Zero-point energy of ClZnI with the exact kinetic energy

In ClZnI, let ρ₁ and ρ₂ be the vectors from the central Zn to Cl and I, in units of 2.111 and 2.423 Å, and θ the angle between them. Put uᵢ = 1/|ρᵢ|, zᵢ = 1 − uᵢ and d = cos θ + 1. With the commonest isotopes and the centre of mass removed, in cm⁻¹,

H = −0.1082∇₁² − 0.02263∇₂² − (0.2433∇₁ + 0.2119∇₂)² + V₁ + V₂ + (0.1082u₁² + 0.02263u₂²)(82800d − 500d²) + W,
V₁ = 265000z₁² − 281000z₁³ + 6000000z₁⁶,
V₂ = 259000z₂² − 375000z₂³ + 20000000z₂⁶,
W = 2400z₁z₂.

The potential was fitted to B3LYP/def2-TZVPP gradients near equilibrium, except for the sixth powers, which were added to keep each Vᵢ above most of its quadratic term. The rounded numbers define H. Bound the lowest of its levels E₀ ≤ E₁ ≤ … with zero angular momentum. All claims are about this model, not about experiment.

Bounds, including any figure marked "at least", are rounded outwards (lower ones down, upper ones up), and the coefficients of inequalities in the safe direction. Gaps and percentages come from the printed bounds.

Three steps lead to a solvable operator below H. The term with the sum of gradients is the central Zn atom's kinetic energy, which is nonnegative and is dropped. By Sturm's theorem V₁ ≥ 217000z₁² and V₂ ≥ 211000z₂². And completing squares, 2400z₁z₂ ≥ −817z₁² − 1770z₂².

At zero angular momentum ψ depends only on the lengths ρᵢ and on c = cos θ, and on ρ₁ρ₂ψ each −∇ᵢ² acts as −∂²/∂ρᵢ² + uᵢ²L², with L² = −∂_c(1 − c²)∂_c. What is left therefore separates, since both bonds see the same angular operator L² + 82800d − 500d². Its lowest levels λ are at least 406.43, 1219.27 and 2031.07, as found in Legendre polynomials with the potential among high degrees replaced by its minimum.

Each bond is then a Kratzer problem k(−∂²/∂ρ² + λu²) + Dz², with levels D(1 − g/n²) for g = D/k and n = v + ½ + √(g + λ + ¼), v = 0, 1, …. For Zn–Cl, k = 0.1082 and D = 217000 − 817 = 216183, so g ≈ 1997990 and the lowest has n − √g ≈ 0.643848 and an energy of at least 196.8. For Zn–I, k = 0.02263 and D = 211000 − 1770 = 209230, so g ≈ 9245690 and the lowest has n − √g ≈ 0.566873 and an energy of at least 77.99. Adding the two bonds' energies at the same λ, for quanta (v₁, v₂, angular), gives E₀ ≥ 274.79 from (0, 0, 0), E₁ ≥ 380.96 from (0, 0, 1), E₂ ≥ 412.26 from (0, 1, 0) and E₃ ≥ 486.91 from (0, 0, 2) (300 ms).

That bound on E₀ is 142 under the best upper bound below, or 34% of E₀. In the best trial state below (uncertified), the central atom's kinetic energy accounts for 93 of it, the lowered stretching curves for 30 and the cross terms for 1; the other 18 is gained by relaxing the state.

Temple's inequality needs a bound on E₁ above E₀ ≈ 417.1, and 380.96 is below it. Call the separable operator H₀. The levels of H₀ + t(H − H₀) rise with t, so a lower bound at one t holds at all larger t, and for H. If at some t a level's Ritz value is under the known bound on the next, Lehmann's method bounds that level and all lower ones from below. Starting from the separable state (0, 0, 2), with 520 functions (26 s):

t | known | Ritz value of the level beneath, at this t | new bounds
0.22 | E₃ ≥ 486.91 | 476.3 | E₂ ≥ 476.3
0.38 | E₂ ≥ 476.3 | 469.1 | E₁ ≥ 469

Now take ρ₁^1259.1 exp(−1258ρ₁) ρ₂^1959.2 exp(−1958ρ₂) (1 − cos θ)^254 times a polynomial in ρ₁, ρ₂ and cos θ. All integrals are rational multiples of its norm (3.4 s). The Ritz energy ε is an upper bound, and with E₁ ≥ 469 and the variance σ², Temple's lower bound is ε − σ²/(469 − ε), provided that the denominator is positive.

degree | functions | ε | σ² | Temple's bound | gap/E₀
0 | 1 | 427.7 | 6667 | 266.2 | 39%
2 | 10 | 417.6 | 457.3 | 408.6 | 2.2%
4 | 35 | 417.16 | 24.54 | 416.67 | 0.12%
6 | 84 | 417.137 | 1.255 | 417.111 | 0.0062%
8 | 165 | 417.1355 | 0.06402 | 417.1341 | 0.00034%
10 | 286 | 417.135387 | 0.003154 | 417.135325 | 1.5×10⁻⁵%

So 417.135325 ≤ E₀ ≤ 417.135387 for ClZnI. The harmonic frequencies of this H are 446.378, 218.296, 85.579 and 85.579, and half their sum, 417.916, is too high by at least 0.78. The best state has ⟨z₁⟩ = 0.00163, ⟨z₂⟩ = 0.00109 and ⟨d⟩ = 0.0039, uncertified.

Gaps and ratios use the printed bounds unless stated. Intermediate decimals and uncertified values are each rounded from full precision, but the half sum and the gain from relaxing use the printed ones. The final lower bound is the row of degree 10.